The anatomy of a DQG certificate for quartet ScCO, (5e, 9o)

The model geometry, chosen for the quartet, is linear, with these bond lengths in Å: Sc–C 2.06; C–O 1.18. H is the Coulomb Hamiltonian of 5 electrons in the 9 natural orbitals of a ⁴A₂ CASSCF/cc-pVDZ solution, with 15 inner orbitals (9 a₁, 3 b₁, 3 b₂) kept full. This finite model is defined by its integrals in double precision, and its lower bounds say nothing about the continuum.

Orbitals (C2v labels; main atomic weights; outer means beyond the valence shells):
1 (a₁): σ on C; C 2s 52%, C 2p 35%
2 (a₁): Sc 4sσ
3 (b₁), 4 (b₂): π(Sc–C); Sc 3d 65%, C 2p 22%
5 (b₁), 6 (b₂): π*(Sc–C, C–O); C 2p 46%, Sc 3d 34%
7 (a₁), 8 (a₁): partly outer σ
9 (a₂): outer δ

The determinant Φ with occupations |211100000⟩ and unpaired spins up lies at −872.4505 hartree. E is H's lowest quartet eigenvalue, in millihartree (mEh) from there, and −E will be called the correlation energy. Which spin and symmetry blocks of the D, Q and G conditions carry the lower bound, and which squares hold its slack?

Energy bounds are rounded outwards (lower ones down, upper ones up). The gaps and percentages that follow come from the printed numbers, except the channels' shares in Φ and Ψ, which are rounded to add up to 100%.

⟨H⟩ is linear in the one- and two-electron density matrices (the moments), so its minimum under conditions that every state obeys is a lower bound, here certified in interval arithmetic. The minimizing moments are called the optimum. With annihilators a, occupations n = a†a and their total N, ⟨B†B⟩ ≥ 0 for any linear combination B of monomials aa (D), a†a† (Q) or a†a (G). For aaa (T1) or a†aa (T2), the three-electron terms cancel in ⟨B†B + BB†⟩ ≥ 0. T2′ is ⟨B†B + CC†⟩ ≥ 0, where C is of type a†aa and B adds single annihilators to it. The moments are averaged over the quartet (Φ's and Ψ's below, too), and obey the sum rules ⟨S²⟩ = 15/4 and ⟨X(N − 5)⟩ = 0 for X = 1 or a†a. So the 5 electrons form 5/2 singlet and 15/2 triplet pairs, and the 13 holes 45/2 and 111/2. The singlet operators are P(p,q) = (a_p↑a_q↓ + a_q↑a_p↓)/√2, P(p,p) = a_p↑a_p↓ and C(p,q) = (a†_p↑a_q↑ + a†_p↓a_q↓)/√2, and the triplets are represented by R(p,q) = a_p↑a_q↑ and M(p,q) = a†_p↑a_q↓. Each condition thus splits into a singlet and a triplet channel, which are matrices with a row for each operator.

Full CI (264 ⁴A₂ functions) gives a state Ψ with the leading weights |211100000⟩ 0.926, |210011000⟩ 0.049, |110110100⟩ 0.0043, |111001100⟩ 0.0043, |011100200⟩ 0.0021, |011100020⟩ 0.0018 and occupations 1.964, 1.000, 0.946, 0.946, 0.061, 0.061, 0.015, 0.006, 0.002. Ψ proves E ≤ −61.326 and is numerically exact, so a lower bound's gap to that is its own slack. DQG gives E ≥ −71.57 in 0.2 s, a gap of 10.244 mEh, or 17% of the correlation energy.

The multipliers found write H − L = Σ w B†B, with L the bound and w ≥ 0 in mEh, up to the sum rules and the spin average. So in Φ the squares add up to −L = 71.57 mEh. These are the largest, with the leading terms of each normalized B (all such details are uncertified).
block | terms of B that annihilate Φ | its other terms | w | ⟨B†B⟩ in Φ | product
G singlet A₁ | 0.59 C(1,7) − 0.46 C(3,5) + 0.46 C(4,6) + … | 0.20 C(1,1) − 0.20 C(2,2) − 0.18 C(5,3) + 0.18 C(6,4) − 0.10 C(3,3) + … | 1022 | 0.039 | 39.9
Q singlet A₁ | 0.97 P†(1,1) + … | −0.08 P†(3,5) + 0.08 P†(4,6) + 0.06 P†(5,5) + 0.06 P†(6,6) + 0.06 P†(7,7) + … | 356 | 0.021 | 7.48
G triplet A₁ | 0.90 M(1,8) + 0.33 M(1,7) − 0.19 M(1,1) + … | −0.05 M(8,1) − 0.03 M(7,1) + 0.02 M(2,1) + 0.01 M(3,3) + 0.01 M(4,4) + … | 1083 | 0.0041 | 4.44
D singlet A₁ | 0.71 P(7,7) + 0.31 P(8,8) + 0.28 P(5,5) + … | 0.10 P(1,1) − 0.02 P(1,2) | 244 | 0.0095 | 2.32
That is 76% of the sum.

In Ψ they add up to the gap, and the bound would be exact if every B annihilated Ψ. These are the largest there.
block | terms of B that annihilate Φ | its other terms | w | ⟨B†B⟩ in Ψ | product
G singlet A₁ | 0.59 C(1,7) − 0.46 C(3,5) + 0.46 C(4,6) + … | 0.20 C(1,1) − 0.20 C(2,2) − 0.18 C(5,3) + 0.18 C(6,4) − 0.10 C(3,3) + … | 1022 | 0.0015 | 1.53
Q singlet A₁ | 0.97 P†(1,1) + … | −0.08 P†(3,5) + 0.08 P†(4,6) + 0.06 P†(5,5) + 0.06 P†(6,6) + 0.06 P†(7,7) + … | 356 | 0.0026 | 0.926
G singlet B₁ | 0.62 C(4,9) + 0.57 C(1,5) − 0.38 C(1,3) + … | 0.06 C(5,1) − 0.06 C(3,1) + 0.03 C(9,4) + 0.02 C(7,3) + 0.01 C(8,3) | 367 | 0.0019 | 0.697
G singlet B₂ | 0.62 C(3,9) − 0.57 C(1,6) − 0.38 C(1,4) + … | −0.06 C(6,1) − 0.06 C(4,1) + 0.03 C(9,3) + 0.02 C(7,4) + 0.01 C(8,4) | 367 | 0.0019 | 0.697
That is 38% of the sum.

Each channel's share of those two sums, over all its squares before rounding, and the bound without it:
channel | rows | in Φ | in Ψ | E ≥ without it | factor on the gap
D singlet | 45 | 8% | 16% | −109.7 | ×4.72
D triplet | 36 | 1% | 11% | −77.00 | ×1.53
Q singlet | 45 | 11% | 9% | −74.92 | ×1.33
Q triplet | 36 | < 1% | < 1% | −71.57 | ×1.00
G singlet | 81 | 71% | 52% | −389 | ×32.0
G triplet | 81 | 9% | 12% | −77.69 | ×1.60

Without the G singlet, the optimum violates G, for example on orbitals 3, 4 [π(Sc–C)]. Take B₁ = a†₄↑a₃↑ and B₂ = a†₄↓a₃↓.
rounded mean of | Ψ | optimum
B₁†B₁ = n₃↑(1−n₄↑) = n₃↑ − n₃↑n₄↑ | 0.160 | −0.072
B₂†B₂ = n₃↓(1−n₄↓) = n₃↓ − n₃↓n₄↓ | 0.160 | −0.072
B₁†B₂ = a†₃↑a₄↑a†₄↓a₃↓ = −a†₃↑a†₄↓a₄↑a₃↓ | −0.156 | −0.228
The last column's −0.072 for B₁ is already impossible, and the cross term makes it worse. For B = B₁ + B₂, ⟨B†B⟩ = −0.072 − 0.072 − 2×0.228 = −0.600, against 0.008 in Ψ.

Without the D singlet, the optimum violates D, for example on orbitals 4 [π(Sc–C)] and 6 [π*(Sc–C, C–O)]. Take B₁ = a₄↓a₄↑ and B₂ = a₆↓a₆↑.
rounded mean of | Ψ | optimum
B₁†B₁ = n₄↑n₄↓ | 0.002 | 0.008
B₂†B₂ = n₆↑n₆↓ | 0.002 | −0.009
B₁†B₂ = a†₄↑a†₄↓a₆↓a₆↑ | 0.000 | −0.137
The last column's −0.009 for B₂ is already impossible, and the cross term makes it worse. For B = B₁ + B₂, ⟨B†B⟩ = 0.008 − 0.009 − 2×0.137 = −0.275, against 0.004 in Ψ.

Without the G triplet, the optimum violates G, for example on orbital 1 [σ on C]. For B = a†₁↑a₁↓, B†B = (1−n₁↑)n₁↓ = n₁↓ − n₁↑n₁↓ has the mean 0.006 in Ψ, but −0.013 in that optimum.

Without the D triplet, the optimum violates D, for example on orbitals 1 [σ on C] and 7 [partly outer σ]. For B = a₇↑a₁↑, B†B = n₁↑n₇↑ has the rounded mean 0.000 in Ψ, but −0.006 in that optimum.

Without the Q singlet, the optimum violates Q, for example on orbitals 1 [σ on C] and 2 [Sc 4sσ]. Take B₁ = a†₁↑a†₁↓ and B₂ = a†₂↑a†₂↓.
rounded mean of | Ψ | optimum
B₁†B₁ = (1−n₁↑)(1−n₁↓) = 1 − n₁↑ − n₁↓ + n₁↑n₁↓ | 0.012 | 0.021
B₂†B₂ = (1−n₂↑)(1−n₂↓) = 1 − n₂↑ − n₂↓ + n₂↑n₂↓ | 0.001 | 0.006
B₁†B₂ = a₁↓a₁↑a†₂↑a†₂↓ = a†₂↑a†₂↓a₁↓a₁↑ | 0.000 | −0.020
In the last column the cross term's size exceeds the Cauchy–Schwarz limit √(0.021×0.006) = 0.011. For B = B₁ + B₂, ⟨B†B⟩ = 0.021 + 0.006 − 2×0.020 = −0.013, against 0.013 in Ψ.

Dropping a single symmetry block of G gives these lower bounds, and factors on the gap.
symmetry | rows | singlet | triplet
A₁ | 25 | −375 (×30.6) | −76.58 (×1.49)
A₂ | 16 | −72.75 (×1.12) | −72.45 (×1.09)
B₁ | 20 | −77.41 (×1.57) | −71.59 (×1.00)
B₂ | 20 | −77.41 (×1.57) | −71.59 (×1.00)

Adding three-index channels to DQG, one at a time:
added | rows | E ≥ | gap closed | seconds
T1 doublet | 240 | −70.13 | 14% | 0.5
T1 quartet | 84 | −71.57 | 0% | 0.3
T2′ doublet | 738 | −62.093 | 93% | 2.9
T2′ quartet | 324 | −70.32 | 12% | 0.7
all four | 1386 | −62.092 | 93% | 3.6